Hydrogen in a spherical cavity with a screening cloud and a Robin wall: local-energy bounds

In atomic units, H = −½∇² − 1/r + 0.25 − (1/432)r² acts in the 3D continuum region r < 6, with ∂ψ/∂r = −0.25ψ at r = 6. The terms after the first two are the potential of a uniform cloud of charge −1 that fills the ball. Bound E, the second level with ℓ = 2, from both sides. Levels are counted within that sector.

Bounds are rounded outwards (lower ones down, upper ones up). Gaps come from the printed numbers.

Put r = 6x and write the radial function as r² f(x). On 0 < x < 1,
  Hf = [−x f″ − 6f′ − (12 − 18x + 6x³)f]/(72x).
The boundary condition is f′(1) = −(7/2)f(1). Any such f with one simple node and a bounded local energy e = Hf/f is the second eigenfunction of H − e, with eigenvalue 0, so E lies between the extremes of e. The node is put at x = 3/4. For e to stay finite, f needs f′(0) = −2f(0) (the cusp) and f″(3/4) = −8f′(3/4).

The simplest choice is f = 1053 − 2106x − 189x² + 2334x³ − 1112x⁴ = (3 − 4x)(351 − 234x − 375x² + 278x³). Then e = (2604 − 1620x − 2032x² + 1068x³ + 375x⁴ − 278x⁵)/(4212 − 2808x − 4500x² + 3336x³), which is least at x = 1 and greatest near x = 0.84, so 0.4875 ≤ E ≤ 0.783.

Degree 6 allows:
  f = (3 − 4x)(36 − 24x − 47x² + 35x³ + 12x⁴ − 10x⁵) = 108 − 216x − 45x² + 293x³ − 104x⁴ − 78x⁵ + 40x⁶,
  f′ = −216 − 90x + 879x² − 416x³ − 390x⁴ + 240x⁵,
  f″ = −90 + 1758x − 1248x² − 1560x³ + 1200x⁴,
  72x·Hf = 5166x − 10380x² − 1230x³ + 11718x⁴ − 3306x⁵ − 3642x⁶ + 1344x⁷ + 468x⁸ − 240x⁹,
  e = (287 − 194x − 327x² + 215x³ + 103x⁴ − 65x⁵ − 12x⁶ + 10x⁷)/(432 − 288x − 564x² + 420x³ + 144x⁴ − 120x⁵).
Expand both polynomials in x^j(1 − x)^(7 − j):
j | numerator | denominator | ratio
0 | 287 | 432 | 0.6644
1 | 1815 | 2736 | 0.6634
2 | 4536 | 6780 | 0.6690
3 | 5715 | 8400 | 0.6804
4 | 3858 | 5544 | 0.6959
5 | 1381 | 1944 | 0.7104
6 | 237 | 348 | 0.6810
7 | 17 | 24 | 0.7083
The denominators are positive, so f has no other zero and e is a weighted mean of the ratios. Rows 1 and 5, rounded outwards, prove 0.6633 ≤ E ≤ 0.7104.

The next level in the sector is Δ ≈ 0.772 higher. Polynomials that share a numerical solution's node, near x = 0.7469, are fitted to flatten e about its energy. Checked exactly, they give:
degree | lower | upper | gap/Δ | seconds
6 | 0.680 | 0.691 | 0.014 | 0.01
8 | 0.68485 | 0.68497 | 1.6e-4 | 0.02
10 | 0.6849094 | 0.6849112 | 2.3e-6 | 0.03
12 | 0.684910311 | 0.684910360 | 6.3e-8 | 0.04

At E ≈ 0.6849 the eigenfunction's series begins 1 − 2x − 0.522x² + 2.87x³ − 0.669x⁴ − 1.40x⁵, and f/108 begins 1 − 2x − 0.417x² + 2.71x³ − 0.963x⁴ − 0.722x⁵. The printed f of degree 6 has ⟨r⟩ ≈ 3.592, against 3.593 for the eigenfunction (both uncertified). Its bounds are 0.061 Δ apart, while its mean energy is only 1.5e-5 Δ above E (from unrounded values). With the node held at 3/4, the fit of degree 12 gives only 0.677 ≤ E ≤ 0.704, a gap of 0.035 Δ.

Local-energy bounds on the lowest level at four values of ℓ:
ℓ | lower | upper
0 | −0.25796 | −0.25795
1 | 0.07488 | 0.07489
2 | 0.20554 | 0.20555
3 | 0.35288 | 0.35289
So E lies above the lowest levels of ℓ = 0, 1, 2 and 3.